Coupled CH₃ tops in 2-chloropropane

In 2-chloropropane (SMILES CC(C)Cl), top 1 is a CH₃ on C and top 2 a CH₃ on C. Let φᵢ be top i's angle from the potential's minimum, right-handed about the bond that points out to it. With pᵢ = −i∂/∂φᵢ, yᵢ = 1 − cos 3φᵢ and sᵢ = sin 3φᵢ, the model on the torus is, in cm⁻¹,

H = 5.42p₁² + 5.42p₂² − 0.1p₁p₂ + 711y₁ + 711y₂ + 76y₁y₂ − 85s₁s₂.

The potential was fitted to MP2/def2-TZVP energies of relaxed structures (rms error 10 cm⁻¹), and the kinetic terms come from the moments of inertia; the rounded numbers define H. Each pᵢ is conserved modulo 3. Let E(σ₁,σ₂) be the lowest level with pᵢ ≡ σᵢ, and bound E(0,0), E(1,0), E(1,1) and E(1,−1) well enough to order them. All claims are about this model, not about experiment.

Bounds, including derived ones and the separated tops' levels, are rounded outwards (lower ones down, upper ones up), unless marked ≈. The percentage comes from the printed numbers.

First separate the tops, using −0.1p₁p₂ ≥ −0.05(p₁² + p₂²), 76y₁y₂ ≥ 0 and −85s₁s₂ ≥ −42.5(s₁² + s₂²). Then H ≥ h₁ + h₂, with h₁ = 5.37p₁² + 711y₁ − 42.5s₁² and h₂ the same for top 2. Plane waves with a bounded tail give their two lowest levels from below: h₁ has 121.039 and 358.795 for σ = 0, and 121.039 and 358.795 for σ = ±1. The sum of the two tops' lowest levels bounds a sector's lowest level. The smaller sum with one top excited, β, bounds its next level.

In every sector the separable bound is 242.078, and β = 479.834.

Against the upper bound E(0,0) ≤ 257.467478 found below, this is 15.4 too low (6.0% of E(0,0), in 300 ms), whereas the product state closest to the last Ritz vector below gives E(0,0) ≤ 257.78, 0.31 higher. Switching on one coupling at a time (uncertified), −0.1p₁p₂ moves the level by −0.0027 and leaves a slack of 1.2; 76y₁y₂ moves the level by 0.65 and leaves a slack of 0.65; −85s₁s₂ moves the level by −0.37 and leaves a slack of 14.

In waves with pᵢ = σᵢ + 3kᵢ, the diagonal is the kinetic energy plus 1498, and the elements for a step in (p₁, p₂) are −393.5 for ±(3, 0), −393.5 for ±(0, 3), 40.25 for ±(3, 3) and −2.25 for ±(3, −3). Keep |kᵢ| ≤ M. The Ritz vector's mean and variance, evaluated exactly, go into Temple's inequality with β. In the table it first beats the separable bound at M = 4, where it is 257.700 − 384.17/(479.834 − 257.700) ≈ 255.97 for E(0,0). Differences between sectors are taken before the levels' bounds are rounded.

M | E(0,0) | E(1,0) − E(0,0) | E(1,1) − E(1,−1) | time
1 | [−12926, 471] | [−25209, 13401] | [−186371, 234433] | 7 ms
2 | [140, 294] | [−157, 156] | [−166, 166] | 10 ms
3 | [240, 262] | [−23, 22] | [−25, 25] | 30 ms
4 | [255.9, 257.7] | [−2.1, 1.8] | [−2.5, 2.5] | 50 ms
5 | [257.398, 257.476] | [−0.10, 0.08] | [−0.13, 0.13] | 60 ms
6 | [257.4657, 257.4677] | [−0.0028, 0.0020] | [−0.0038, 0.0038] | 90 ms
7 | [257.467450, 257.467480] | [−4.5×10⁻⁵, 3.1×10⁻⁵] | [−7×10⁻⁵, 7×10⁻⁵] | 100 ms
8 | [257.467477, 257.467478] | [0.60×10⁻⁶, 1.38×10⁻⁶] | [−8×10⁻⁷, 8×10⁻⁷] | 200 ms
9 | [257.467477, 257.467478] | [1.0822×10⁻⁶, 1.0874×10⁻⁶] | [−6×10⁻⁹, 6×10⁻⁹] | 200 ms
10 | [257.467477, 257.467478] | [1.0855×10⁻⁶, 1.0856×10⁻⁶] | [−2.5×10⁻¹¹, 2.5×10⁻¹¹] | 400 ms
11 | [257.467477, 257.467478] | [1.0855×10⁻⁶, 1.0856×10⁻⁶] | [−9×10⁻¹⁴, 8×10⁻¹⁴] | 400 ms
12 | [257.467477, 257.467478] | [1.0855×10⁻⁶, 1.0856×10⁻⁶] | [−4.48×10⁻¹⁵, −4.06×10⁻¹⁵] | 500 ms
13 | [257.467477, 257.467478] | [1.0855×10⁻⁶, 1.0856×10⁻⁶] | [−4.2698×10⁻¹⁵, −4.2690×10⁻¹⁵] | 700 ms

The sign of E(1,0) − E(0,0) is fixed at M = 8 and the sign of E(1,1) − E(1,−1) is fixed at M = 12. The last row's bounds also put E(1,1) − E(1,0) in [1.0855×10⁻⁶, 1.0856×10⁻⁶], so the order in 2-chloropropane is E(0,0) < E(1,0) < E(1,1) < E(1,−1). The splitting E(1,0) − E(0,0) is 32.542 to 32.546 kHz. For independent tops the splittings would add; here the mean of E(1,±1) departs from that by an amount in [1.09×10⁻¹⁴, 1.10×10⁻¹⁴]. Alone, and uncertified, −0.1p₁p₂ would make E(1,1) − E(1,−1) equal to −3.4×10⁻¹⁵, and −85s₁s₂ to 1.9×10⁻¹⁶.

Gaps and ratios use the printed bounds unless stated. Intermediate decimals and uncertified values are each rounded from full precision. The conclusions use the row M = 13.